Zero-range trimers of two identical ²³Na bosons and one ⁸⁷Sr atom

Two identical ²³Na bosons and one ⁸⁷Sr atom are at rest in the continuum, with orbital angular momentum L = 0. Units are such that ħ²/2m = 1 and 23/87. The ²³Na–⁸⁷Sr and ²³Na–²³Na pairs have zero-range s-wave forces, which act only while the third particle's wave number q is below Λ = 1. The scattering length is a₁ = −50, −200, −3000, ∞, 5000, 300 or 40 for the first, with a₂ = −10. Enclose the trimers' energies E = −B.

Bounds and ranges are rounded outwards (lower ends down, upper ends up), with λ and each entry of Schur's maximum rounded up. Percentage excesses come from the printed bounds.

Counting levels. Below the dimer threshold, the number of levels under −B equals the number of eigenvalues above 1 of the Skorniakov–Ter-Martirosian kernel K(q, q′) on 0 < q < Λ (Birman–Schwinger). With k = ħ²/2m, a pair ij and its spectator l have kinetic energy κp² + νq², where κ = kᵢ + kⱼ and ν = kₗ + kᵢkⱼ/κ, and d(q) is the pair's inverse scattering amplitude. Passing a particle k from a pair κ to a pair κ′ contributes w/(π sin φ) times the Legendre function Q₀(z) = artanh(1/z), where sin φ = k/√(κκ′) and w counts the exchanges:
²³Na–⁸⁷Sr has κ = 110/87 and ν = 133/110, so d₁(q) = √(0.9563q² + (87/110)B) − 1/a₁;
²³Na–²³Na has κ = 2 and ν = 133/174, so d₂(q) = √(0.3822q² + (1/2)B) − 1/a₂;
w = 1 and sin φ ≈ 0.2091 give K₁₁ ≈ 1.522 Q₀[((110/87)q² + (110/87)q′² + B)/((46/87)qq′)]/√(d₁(q) d₁(q′));
w = √2 and sin φ ≈ 0.6289 give K₁₂ ≈ 0.7158 Q₀[(2q² + (110/87)q′² + B)/(2qq′)]/√(d₁(q) d₂(q′)).
K is symmetric, and its other blocks vanish. These decimals are rounded, and everything is calculated from the unrounded κ, ν and sin φ.

Scale invariance. At B = 1/a = 0 and without the cut-off, each block multiplies q^(is − 1/2) by 2w sinh(φs)/[s sin 2φ cosh(πs/2)], with q measured in units of √κ. At s = 0 these form the matrix [1.0302, 1.9670; 1.9670, 0], whose top eigenvalue is at most λ = 2.549. It falls to 1 at s₀ ∈ [1.05611, 1.05612], so when every a is infinite there is an Efimov tower, with energy ratios tending to exp(2π/s₀) ≈ 383.5. Since Q₀ is positive and falls as B grows, Schur's test rules out levels below −B if d(q) ≥ λq√(ν/κ) for all q < Λ. Take a₁ = −200. The worst q is Λ, so B ≤ max of κ(λΛ√(ν/κ) + 1/a)² − νΛ², that is of 6.62 and 3.60.

Sharper tests. A trace of K² or K⁴ below 1 also excludes levels. For two-sided bounds, K is interpolated at n Gauss points on each of about 6 panels (more at shallower depths). Analyticity bounds the error in the Hilbert–Schmidt norm by a δ ∝ 3⁻ⁿ, and no eigenvalue moves by more. For the lowest level:
test | B ≥ | B ≤ | its excess over the best lower bound | time
Schur's test | – | 6.62 | 19745% | <0.01 s
tr K² < 1 | – | 0.0675 | 102% | 0.06 s
tr K⁴ < 1 | – | 0.0377 | 13% | 0.08 s
n = 7, δ ≈ 0.084 | 0.0083 | 0.059 | 77% | 0.1 s
n = 10, δ ≈ 0.0031 | 0.0326 | 0.0341 | 2.2% | 0.1 s
n = 14, δ ≈ 3.8×10⁻⁵ | 0.033349 | 0.033368 | 0.029% | 0.1 s
n = 19, δ ≈ 1.6×10⁻⁷ | 0.03335838 | 0.03335856 | 0.00054% | 0.2 s
At that level K's largest eigenvalues in size are about 1.000, −0.553, 0.218, −0.126 and 0.048; all but the 1 are slack in the traces. The leading eigenvector is 64% ²³Na–⁸⁷Sr and 36% ²³Na–²³Na. As the depth below threshold shrinks, the three highest eigenvalues rise (uncertified; the trace runs over all, unrounded):
depth | first | second | third | tr K²
3 | 0.0849 | 0.00085 | 1.2×10⁻⁵ | 0.009664
0.3 | 0.5049 | 0.0439 | 0.00442 | 0.3395
0.03 | 1.019 | 0.2284 | 0.0519 | 1.428
0.003 | 1.312 | 0.4583 | 0.1544 | 2.506
0.0003 | 1.428 | 0.6238 | 0.2646 | 3.155
3×10⁻⁶ | 1.468 | 0.7270 | 0.3767 | 3.550
3×10⁻⁸ | 1.468 | 0.7313 | 0.3856 | 3.578

The spectrum, with n = 19 (14 for the last column) and up to five levels. Depths are measured from the threshold.
a₁ | threshold B | depths of the levels | any other is shallower than
−50 | 0 | [0.02892, 0.02893] | 1×10⁻⁹
−200 | 0 | [0.03335, 0.03336] | 1×10⁻⁹
−3000 | 0 | [0.03479, 0.03480] | 1×10⁻⁹
∞ | 0 | [0.03489, 0.03490] | 1×10⁻⁹
5000 | 5.057×10⁻⁸ | [0.03495, 0.03496]; [6.470×10⁻⁸, 6.471×10⁻⁸] | 1×10⁻⁹
300 | 1.405×10⁻⁵ | [0.03592, 0.03593]; [5.583×10⁻⁶, 5.584×10⁻⁶] | 1×10⁻⁹
40 | 0.0007902 | [0.04223, 0.04224]; [7.081×10⁻⁶, 7.082×10⁻⁶] | 8×10⁻⁸
At a₁ = −50, −200 and −3000 the trimer is Borromean, as no pair binds.